Closed-form bounds for an acyclic C₁₃H₁₅ radical in the Hubbard model

The molecule is C₁₃H₁₅, with the SMILES [CH2]C(C=C)=CC(=CC=C)C(=C)C=C. Its 13 carbons, numbered in that order, have one π orbital each, and the 12 bonds are 1–2–3–4, 5–6–7–8–9, 10–11, 12–13, 2–5, 6–10 and 10–12. The Hamiltonian is H = −t Σ hᵢⱼ + U Σ nᵢ↑nᵢ↓, where hᵢⱼ = Σσ (c†ᵢσ cⱼσ + h.c.) hops along a bond. Here t = 1 and U = 4, so energies are in units of t.

We bracket E₀, the lowest energy of this finite lattice model with 13 π electrons, from the bond graph and its spectrum. Working figures are rounded, while bounds come from interval arithmetic.

Bounds are rounded outwards (lower ones down, upper ones up), and working figures to the nearest. Gaps and percentages come from the printed bounds, and a percentage after “at least” is rounded down.

The graph is bipartite, with the seven atoms 1, 3, 5, 7, 9, 10 and 13 on one sublattice and six on the other, so by Lieb's theorem the ground state has spin 1/2. Its adjacency matrix A has one zero eigenvalue, and the others are ±x, where y = x² solves y⁶ − 12y⁵ + 52y⁴ − 101y³ + 89y² − 33y + 4 = 0. So x = 2.2025, 1.7888, 1.4899, 1, 0.7030 and 0.4847. Dropping the repulsion gives E₀ ≥ −2Σx ≥ −15.338.

At half filling the repulsion equals 2Σ(nᵢ − 1)². Give each atom all of its repulsion and half of each hop. Its d neighbours act as one orbital with hopping √d/2, so that star's lowest energy is 1 − √(1 + d). With five of degree 1, five of degree 2 and three of degree 3, E₀ ≥ −5×0.4143 − 5×0.7321 − 3×1.0000 = −8.7320.

Langer and Mattis's bound splits H − 13 by spin, into two copies of Tσ + Σsᵢ(nᵢσ − ½), where Tσ is one spin's hopping and sᵢ = 2nᵢ,−σ − 1 = ±1 is conserved. With s the diagonal matrix of those signs, each is at least −½tr√(A² + 1 − (As + sA)). Changing sign on one sublattice reverses only the last term, so by concavity it can be dropped:
E₀ ≥ 13 − tr√(A² + 1) ≈ 13 − 2(2.4189 + 2.0493 + 1.7944 + 1.4142 + 1.2224 + 1.1113) − 1 = −8.0210, and the certified bound is E₀ ≥ −8.022.

For upper bounds, let the two spins fill the negative levels of −A with opposite staggered potentials ±Δ. At Δ = 1.6, with ω = √(x² + Δ²), each eigenvalue ±x contributes −x²/ω to the hopping energy and Δ/ω to the total staggered moment.

x | eigenvalues | ω | x²/ω | Δ/ω
2.2025 | 2 | 2.7223 | 1.7820 | 0.5877
1.7888 | 2 | 2.4000 | 1.3333 | 0.6667
1.4899 | 2 | 2.1863 | 1.0153 | 0.7318
1.0000 | 2 | 1.8868 | 0.5300 | 0.8480
0.7030 | 2 | 1.7476 | 0.2828 | 0.9155
0.4847 | 2 | 1.6718 | 0.1405 | 0.9571
0.0000 | 1 | 1.6000 | 0.0000 | 1.0000

The hopping energy is −10.1678, and the moment per atom is m = 0.80105. Each atom's double occupancy is (1 − mᵢ²)/4, and uneven moments only lower the total, so this spin-density wave's repulsion is at most 13(1 − m²) ≈ 4.6581, and E₀ ≤ −5.509. A self-consistent unrestricted determinant reaches −5.573, with |n↑ − n↓| = 0.89 (1), 0.88 (9, 11), 0.87 (4, 13), 0.78 (5, 7), 0.77 (3, 12), 0.76 (8), 0.69 (6) and 0.68 (2, 10) on the atoms in brackets.

A product of singlets puts the two-electron ground state on 2–5, 3–4, 6–7, 8–9, 10–11 and 12–13 (2 − √8 = −0.8284 each), and leaves one electron on atom 1. The other six bonds average to zero, so E₀ ≤ −4.970.

With the unrestricted determinant, −8.022 ≤ E₀ ≤ −5.573, a gap of 44% of that state's binding energy from separate atoms. A matrix-product state of bond dimension 200 reaches −6.938, so at least 55% of that gap is on the upper side. Redoing the closed-form constructions at other U gives:

U | E₀ ≥ | ≤ spin-density wave | ≤ product of singlets | gap to the best of these
0.5 | −13.934 | −13.722 | −10.593 | 1.5%
1 | −12.712 | −12.122 | −9.369 | 4.9%
2 | −10.730 | −9.117 | −7.416 | 18%
8 | −5.133 | −2.932 | −2.832 | 75%
16 | −2.861 | −1.491 | −1.477 | 92%